Freezing one spin at a time: a lower bound for a 10-site piece of the triangular lattice in the Hubbard model

The sites, with one orbital each, lie on a triangular grid:

 1   2   3       4
   5   6       7   8
         9  10

The 13 nearest-neighbour bonds are 1–2–3, 5–6, 7–8, 9–10, 1–5, 2–5, 2–6, 3–6, 4–7, 4–8, 6–9 and 7–10. The Hamiltonian is H = −t Σ hᵢⱼ + U Σ nᵢ↑nᵢ↓, where hᵢⱼ = Σσ (c†ᵢσ cⱼσ + h.c.) hops along a bond. Here t = 1 and U = 8, so energies are in units of t.

We bound E₀, the lowest energy of this finite lattice model with eight electrons, from below using only 10×10 matrices.

Bounds are rounded outwards (lower ones down, upper ones up), unless marked “about”. Gaps and percentages come from the printed numbers.

The one-electron levels are −3.027, −2.214, −1.186, −0.563, 0.189, 0.782, 1, 1.473, 1.534 and 2.011, so eight free electrons close a shell below a gap of 0.752. Minimizing the one-body part and the interaction separately gives about −13.98. From above, the best determinant found, which breaks spin symmetry with |n↑ − n↓| up to 0.93, gives −5.808 and a Lanczos vector of spin 0 over 44,100 determinants gives E₀ ≤ −7.867, a correlation energy of 2.059.

Every multiplet has a state with four electrons of each spin. Write H = H↑ + H↓, where H↑ has the up spins' one-body terms and half of the interaction. The down electrons don't move in H↑ (a Falicov–Kimball model), so its minimum is found by freezing them on four sites, raising those by 4, and filling the lowest four levels. H↓ has the same minimum. There are 210 patterns, in 154 symmetry classes, and all were bounded in interval arithmetic in <0.01 s. These are the lowest eight and the highest two. A bond is cut if just one of its ends holds a frozen electron.

frozen on | equivalent patterns | bonds cut | moving electrons there | energy ≥
{3, 4, 5, 9} | 2 | 9 | 0.25 | −4.3374
{1, 3, 4, 5} | 2 | 7 | 0.23 | −4.3291
{3, 4, 5, 8} | 1 | 7 | 0.24 | −4.3019
{4, 5, 8, 10} | 1 | 7 | 0.26 | −4.2622
{2, 3, 4, 9} | 2 | 8 | 0.26 | −4.2442
{1, 4, 8, 10} | 1 | 6 | 0.25 | −4.2370
{1, 2, 4, 8} | 1 | 6 | 0.24 | −4.2177
{1, 4, 6, 9} | 2 | 8 | 0.24 | −4.2138
{1, 5, 9, 10} | 1 | 5 | 0.29 | −3.1002
{3, 6, 9, 10} | 1 | 4 | 0.27 | −2.9708

With {3, 4, 5, 9} frozen, the filled levels are −2.189, −1.716, −0.331 and −0.101, and the next is 1.244. Before rounding, the filled levels add up to the table's first energy, so E₀ ≥ 2×(−4.3374) = −8.6748. That closes 87% of the distance from −13.98 to the upper bound and leaves 39% of the correlation energy.

Nothing yet makes the frozen and the moving electrons share one density, as the two spins do at Sᶻ = 0 in any multiplet. Adding Σ wᵢ(nᵢ↑ − nᵢ↓) to H↑ and subtracting it from H↓ leaves H unchanged, and keeps the halves mirror images. A moving electron now pays wᵢ and a frozen one −wᵢ. The table gives mean densities per spin and site for the pattern above, each rounded on its own, and tuned values of w, with w₁ = 0.

equivalent sites | frozen | moving | trial state | w
1 | 0 | 0.72 | 0.44 | 0
2 | 0 | 0.43 | 0.33 | 0.1
3 | 1 | 0.05 | 0.43 | 0.02
4, 8 | 1/2 | 0.36 | 0.36 | 0.01
5 | 1 | 0.07 | 0.41 | 0.03
6 | 0 | 0.70 | 0.40 | 0.12
7 | 0 | 0.48 | 0.34 | 0.08
9 | 1 | 0.07 | 0.46 | 0.01
10 | 0 | 0.77 | 0.45 | 0.05

lowest patterns now | bonds cut | filled levels' sum ≥ | Σw over the pattern | energy ≥
{3, 4, 5, 9} | 9 | −4.1247 | 0.07 | −4.1947
{2, 3, 4, 5} | 7 | −4.0301 | 0.16 | −4.1901
{2, 3, 4, 9} | 8 | −4.0497 | 0.14 | −4.1897
{5, 6, 7, 10} | 8 | −3.9095 | 0.28 | −4.1895
{1, 2, 7, 10} | 7 | −3.9580 | 0.23 | −4.1880
{1, 6, 7, 10} | 9 | −3.9367 | 0.25 | −4.1867

So E₀ ≥ 2×(−4.1947) = −8.3894, and the gap shrinks by 35%, to 25% of the correlation energy. For other U and electron numbers N the same steps give:

U | N | a lowest pattern at w = 0 | bonds cut | E₀ ≥ | with tuned w | E₀ ≤ (determinant)
−4 | 8 | {1, 4, 6, 10} | 10 | −23.752 | −23.545 | −21.570
0.5 | 8 | {2, 4, 5, 8} | 7 | −13.321 | −13.233 | −13.161
2 | 8 | {2, 3, 4, 5} | 7 | −11.656 | −11.487 | −10.728
4 | 8 | {3, 4, 5, 9} | 9 | −10.167 | −9.980 | −8.255
16 | 8 | {1, 3, 4, 5} | 7 | −7.579 | −7.159 | −4.373
8 | 2 | {4} | 2 | −6.053 | −5.372 | −5.240
8 | 4 | {9, 10} | 2 | −10.056 | −9.049 | −7.670
8 | 6 | {1, 3, 5} | 5 | −10.541 | −10.053 | −7.398
8 | 10 | {2, 4, 5, 7, 9} | 10 | −4.629 | −4.380 | −2.479
8 | 12 | {2, 4, 5, 6, 7, 8} | 6 | 6.934 | 7.791 | 10.235
8 | 14 | {2, 3, 5, 6, 7, 9, 10} | 4 | 22.959 | 23.602 | 25.002